Ground-state bootstrap of a triangle of double wells with a tail

On the whole of ℝ⁴, with ħ = 1, H = 0.5p_x² + 0.5p_y² + p_z² + 0.5p_w² + V and
  V = −(x² + y² + z² + w²) + (x⁴ + y⁴ + z⁴ + w⁴) − (xy + xz + yz + zw).
Bound the ground energy E₀ on both sides.

Bounds, including derived ones, are rounded outwards (lower ones down, upper ones up). Widths and growth factors come from the printed numbers.

Expanded, V = x⁴ + y⁴ + z⁴ + w⁴ − x² − xy − xz − y² − yz − z² − zw − w². The ground state is invariant under (x, y, z, w) → (−x, −y, −z, −w) and (x, y) → (y, x). The partial derivatives of V are
  V_x = 4x³ − 2x − y − z
  V_y = 4y³ − x − 2y − z
  V_z = 4z³ − x − y − 2z − w
  V_w = 4w³ − z − 2w
Stationarity, ⟨[H, O]⟩ = 0, gives
  O = xp_x: ⟨p_x²⟩ = 4⟨x⁴⟩ − 2⟨x²⟩ − ⟨xy⟩ − ⟨xz⟩
  O = zp_z: ⟨p_z²⟩ = 2⟨z⁴⟩ − 0.5⟨xz⟩ − 0.5⟨yz⟩ − ⟨z²⟩ − 0.5⟨zw⟩
  O = wp_w: ⟨p_w²⟩ = 4⟨w⁴⟩ − ⟨zw⟩ − 2⟨w²⟩
  O = 2xp_z − zp_x: −4⟨x³z⟩ + 8⟨xz³⟩ − 2⟨x²⟩ − 2⟨xy⟩ − 2⟨xz⟩ − 2⟨xw⟩ + ⟨yz⟩ + ⟨z²⟩ = 0
  O = xp_w − wp_x: −4⟨x³w⟩ + 4⟨xw³⟩ − ⟨xz⟩ + ⟨yw⟩ + ⟨zw⟩ = 0
  O = 2yp_z − zp_y: −4⟨y³z⟩ + 8⟨yz³⟩ − 2⟨xy⟩ + ⟨xz⟩ − 2⟨y²⟩ − 2⟨yz⟩ − 2⟨yw⟩ + ⟨z²⟩ = 0
So E₀ = ⟨ε⟩, with ε = 3x⁴ + 3y⁴ + 3z⁴ + 3w⁴ − 2x² − 2xy − 2xz − 2y² − 2yz − 2z² − 2zw − 2w².

Every state has ⟨O†O⟩ ≥ 0, and the ground state also has ⟨O†[H, O]⟩ ≥ 0, as O cannot lower its energy. For O = ∂_x + W, with a polynomial W, these are ⟨P⟩ ≥ 0 and ⟨N⟩ ≥ 0, where
  P = xV_x + W² − W_x, N = ½V_xx − 2WV_x + 0.5W_x² + 0.5W_y² + W_z² + 0.5W_w², and likewise in the other variables, with their own ⟨p²⟩ from above as the first term of P.

From below:
  O = ∂_x + 1.2x − 0.5y − 0.4z − 0.1w: P₁ = 4x⁴ − 0.56x² − 2.2xy − 1.96xz − 0.24xw + 0.25y² + 0.4yz + 0.1yw + 0.16z² + 0.08zw + 0.01w² − 1.2
  O = ∂_y − 0.5x + 1.2y − 0.4z − 0.1w: P₂ = 4y⁴ + 0.25x² − 2.2xy + 0.4xz + 0.1xw − 0.56y² − 1.96yz − 0.24yw + 0.16z² + 0.08zw + 0.01w² − 1.2
  O = ∂_z − 0.4x − 0.4y + 1.1z − 0.3w: P₃ = 2z⁴ + 0.16x² + 0.32xy − 1.38xz + 0.24xw + 0.16y² − 1.38yz + 0.24yw + 0.21z² − 1.16zw + 0.09w² − 1.1
  O = ∂_w − 0.1x − 0.1y − 0.3z + w: P₄ = 4w⁴ + 0.01x² + 0.02xy + 0.06xz − 0.2xw + 0.01y² + 0.06yz − 0.2yw + 0.09z² − 1.6zw − w² − 1
  ε − 0.5P₁ − 0.5P₂ − P₃ − 0.5P₄ = x⁴ + y⁴ + z⁴ + w⁴ − 2.01x² − 0.13xy + 0.13xz − 0.07xw − 2.01y² + 0.13yz − 0.07yw − 2.415z² − 0.12zw − 1.6w² + 2.8
This is −1.8 plus a sum of squares, whose exact Gram matrix has size 11.
Hence E₀ ≥ −1.8.

From above:
  O = ∂_x + 2.5x − 0.2y − 0.2z: N₅ = −20x⁴ + 1.6x³y + 1.6x³z + 16x² + 4.2xy + 4.2xz − 0.4y² − 0.8yz − 0.4z² + 2.185
  O = ∂_y − 0.2x + 2.5y − 0.2z: N₆ = 1.6xy³ − 20y⁴ + 1.6y³z − 0.4x² + 4.2xy − 0.8xz + 16y² + 4.2yz − 0.4z² + 2.185
  O = ∂_z − 0.2x − 0.2y + 2z − 0.2w: N₇ = 1.6xz³ + 1.6yz³ − 16z⁴ + 1.6z³w − 0.4x² − 0.8xy + 3.2xz − 0.8xw − 0.4y² + 3.2yz − 0.8yw + 14z² + 3.2zw − 0.4w² + 3.06
  O = ∂_w − 0.2z + 2.6w: N₈ = 1.6zw³ − 20.8w⁴ − 0.4z² + 4.4zw + 16.4w² + 2.42
  −ε − 0.184N₅ − 0.184N₆ − 0.249N₇ − 0.17N₈ = 0.68x⁴ − 0.2944x³y − 0.2944x³z − 0.2944xy³ − 0.3984xz³ + 0.68y⁴ − 0.2944y³z − 0.3984yz³ + 0.984z⁴ − 0.3984z³w − 0.272zw³ + 0.536w⁴ − 0.7708x² + 0.6536xy + 0.5776xz + 0.1992xw − 0.7708y² + 0.5776yz + 0.1992yw − 1.2708z² + 0.4552zw − 0.6884w² − 1.97742
This is −3.4 plus a sum of squares, whose exact Gram matrix has size 11.
Hence E₀ ≤ 3.4.

Give weight 1 to x, y, z and w and weight 2 to each momentum. Both conditions, for all O up to a total weight, and stationarity, for products of two such O, form a semidefinite program in the moments. Its least and greatest ⟨H⟩ bound E₀, and its duals are checked exactly. The width between the bounds is relative to the zero-point energy, E₀ − min V ≈ 5.45.

constraints | free moments | lower | upper | width | seconds
⟨V⟩ with position moments only | 29 | −4.0927 | none | — | 0.03
weight 2, without ⟨O†[H, O]⟩ ≥ 0 | 26 | −1.35 | none | — | 0.03
weight 2 (19 operators) | 26 | −1.35 | 3.19 | 0.83 | 0.06
weight 3 (55 operators) | 88 | 1.277 | 1.90 | 0.11 | 0.6
weight 4 (140 operators) | 228 | 1.3566 | 1.48 | 0.023 | 16

Trial states give E₀ ≤ 1.63 (Hartree product) and E₀ ≤ 1.3585 (15 oscillator states a variable). The bootstrap's upper bound passes the first at weight 4.

With constraints left out at weight 3, each bound's distance from the opposite end of the best interval, [1.3566, 1.3585], grows by the factor in brackets:

restriction | lower | upper
momenta appear in no product | 1.23 (×1.6) | 2.92 (×2.9)
no O above weight 2 mixes three variables | 1.275 (×1.0) | 1.90 (×1.0)
⟨O†O⟩ only without momenta | −2.56 (×48) | 2.95 (×2.9)
no O of weight 3 acts on z | 0.47 (×11) | 2.01 (×1.2)
no O of weight 3 acts on w | 0.81 (×6.7) | 2.14 (×1.4)

The same constraints bound other means. The further columns are uncertified.

mean of | certified at weight 3 | a loose optimum at weight 2, without ⟨O†[H, O]⟩ ≥ 0 | Hartree product state
x² | [0.38, 0.70] | 1.02 | 0.52
z² | [0.44, 0.77] | 1.18 | 0.57
w² | [0.35, 0.55] | 0.84 | 0.42
xy | [0.07, 0.49] | 0.73 | 0.21
zw | [0.04, 0.36] | 0.62 | 0.11
yw | [−0.05, 0.32] | 0.51 | 0.11
x⁴ | [0.42, 0.89] | 1.03 | 0.59
p_x² | [0.72, 1.22] | 0.61 | 0.91

The covariance of x and y is in [0.07, 0.49], so they are correlated. O = x + y + 0.29z + 0.36w − 0.12x³ − 0.12x²y − 0.12xy² − 0.12y³ has zero mean, ⟨O[H, O]⟩ ≤ 0.8514 and ⟨O²⟩ ≥ 0.7814, so E₁ − E₀ ≤ 1.090 (diagonalization gives 0.500). The variance of x is at least 0.38, so the dipole sum rule makes its polarizability at least 4 × 0.38² ≥ 0.577.